An acceptor in a spherical valence band without spin–orbit coupling under uniaxial strain

The Luttinger parameters are γ₁ = 1 and γ₂ = γ₃ = −0.1. With spin-1 matrices J, in effective atomic units, H = 0.3p² + 0.3(p·J)² − J_z² − 1/r. Enclose E, the lowest level with F_z = L_z + J_z = 2 and odd parity, in the 3D continuum.

Bounds are rounded outwards (lower ones down, upper ones up). Gaps and percentages come from the printed numbers.

The bands' inverse masses are 1.2 and 0.6. At p = 0 the states J_z = 1, 0, −1 have energies −1, 0 and −1, so the lowest edge is E₀ = −1. The kinetic energy is ½p·Gp for a 9×9 matrix G, whose symmetric choice has eigenvalues 0, 0.9 (×5) and 1.5 (×3). The momenta commute, so 0.3iε_abc J_c can be added to G_ab for free, which makes them 0.6 (×6) and 1.8 (×3).

The kinetic energy is at least 0.3p², and the sector's lowest Coulomb level has n = 2, so E ≥ −1/(2·0.6·2²) − 1 ≥ −1.2084. From above, the trial function r e^(−λr) with nℓ, m, spin = 2p, 1, 1 has ⟨H⟩ = 0.48λ² − 0.5λ − 1, and λ = 0.52 gives E ≤ −1.1302.

To prove E ≥ ε, show that H − ε has no negative eigenvalue. For a share t of the kinetic energy, write H − ε = [t(p² + λ²)/2 − 1/r] + W. The bracket is diagonal in the Sturmians, which are Coulomb functions with the common exponent λ and ⟨1/r⟩ = 1. Its entries are tλn − 1, with n = radial nodes + ℓ + 1, so only the first few are negative. W is a sum of squares ‖Xψ‖². Projecting each Xψ on a few Sturmians can only lower it, and leaves a finite matrix (Bazley–Fox).

Take t = 0.59, λ = 0.72 and ε = −1.153, so that W = ½p·(G − 0.59)p + diag(0.000072, 1.000072, 0.000072). Drop the last term, which is positive. Let c₁ to c₆ be ψ's coefficients on (nℓ, m, spin) = (2p, 1, 1), (3p, 1, 1), (4p, 1, 1), (4f, 3, −1), (4f, 2, 0), (4f, 1, 1). The bracket is nonnegative on all others, and on these it gives
  −0.1504c₁² + 0.2744c₂² + 0.6992c₃² + 0.6992c₄² + 0.6992c₅² + 0.6992c₆².
Projected on n ≤ 3, the term in p·(G − t)p adds
  0.2224(c₁ + 0.005396c₂ − 0.3128c₃ − (135/139)c₄ + (45√3/139)c₅ − (9√15/139)c₆)²
  + 0.003594(c₂ + (√10/5)c₃ + (12/37)c₄ − (4√3/37)c₅ + (4√15/185)c₆)²
  + 0.001800(c₃)²
  + 0.1192(c₄ + 1.018c₅ − 1.157c₆)²
  + 0.02787(c₅ − 0.7720c₆)²
  + 0.009646(c₆)².
The sum has the diagonal 0.0720, 0.278, 0.724, 1.03, 0.921, 0.899. Eliminating c₆ down to c₁ gives the pivots 0.899, 0.879, 1.02, 0.718, 0.278, 0.0038. With no negative pivots, E ≥ −1.153.

Now every square is projected on n ≤ N + 1 and ℓ ≤ max ℓ + 1. The upper bound is Rayleigh–Ritz's on n ≤ N, with its own λ, and both are checked in interval arithmetic.
N | max ℓ | functions | λ | t | lower | upper | gap/binding | seconds, given λ
2 | 1 | 1 | 0.75 | 0.54 | −1.1531 | −1.130 | 0.16 | 0.1
3 | 2 | 2 | 0.7 | 0.59 | −1.1475 | −1.130 | 0.12 | 0.1
4 | 3 | 6 | 0.9 | 0.35 | −1.14485 | −1.14341 | 0.010 | 0.1
6 | 5 | 17 | 1 | 0.28 | −1.144202 | −1.144047 | 0.0011 | 0.1
8 | 6 | 31 | 1.2 | 0.2 | −1.144130 | −1.1440958 | 2.4e-4 | 0.1
11 | 7 | 64 | 1.2 | 0.2 | −1.1441092 | −1.14410404 | 3.6e-5 | 0.1
15 | 8 | 104 | 1.5 | 0.12 | −1.14410549 | −1.14410483 | 4.6e-6 | 0.2
21 | 9 | 200 | 1.5 | 0.12 | −1.144105003 | −1.144104917 | 6.0e-7 | 0.3
λ and t are only roughly tuned in each row, so a row can do worse than an earlier bound. The binding energy obeys 0.144104917 ≤ E₀ − E ≤ 0.144105003, and relative gaps use its lower end. The earlier lower bounds fall short of the best upper one by 45% (heaviest mass) and 6.2% (the worked projection).

Keeping only the lowest angular momenta, at N = 11 and the same λ, with t searched afresh:
max ℓ | its weight in ψ at N = 21 (uncertified) | lower | upper
1 | 0.92727 | −1.159 | −1.130
3 | 0.07230 | −1.14425 | −1.14397
5 | 4.3e-4 | −1.1441105 | −1.1441026

The best Ritz function's moments (uncertified), with the first trial's in brackets, are ⟨1/r⟩ ≈ 0.290 (0.260), ⟨r⟩ ≈ 4.36 (4.81), ⟨p²⟩ ≈ 0.371 (0.270), ⟨J_z⟩ ≈ 0.870 (1.00) and ⟨J_z²⟩ ≈ 0.999 (1.00).

Varying the coefficient of J_z²:
coefficient of J_z² | E₀ | binding at least | at most
0 | 0 | 0.14826 | 0.14828
−0.5 | −0.5 | 0.14480 | 0.14481
−1 | −1 | 0.14410 | 0.14411
−2 | −2 | 0.14360 | 0.14361
−4 | −4 | 0.14328 | 0.14329

The sector's lowest level of H + gJ_z² is concave in g, and its slope is the mean ⟨J_z²⟩. So the chords between lower bounds at ±g and E ≤ −1.144104917 enclose that mean.
g | lower at g | lower at −g | mean ≥ | ≤
0.3 | −0.844440994 | −1.443892226 | 0.99887 | 0.99930
0.03 | −1.114131617 | −1.174079556 | 0.999110 | 0.999155
0.003 | −1.141107611 | −1.147102407 | 0.999102 | 0.999164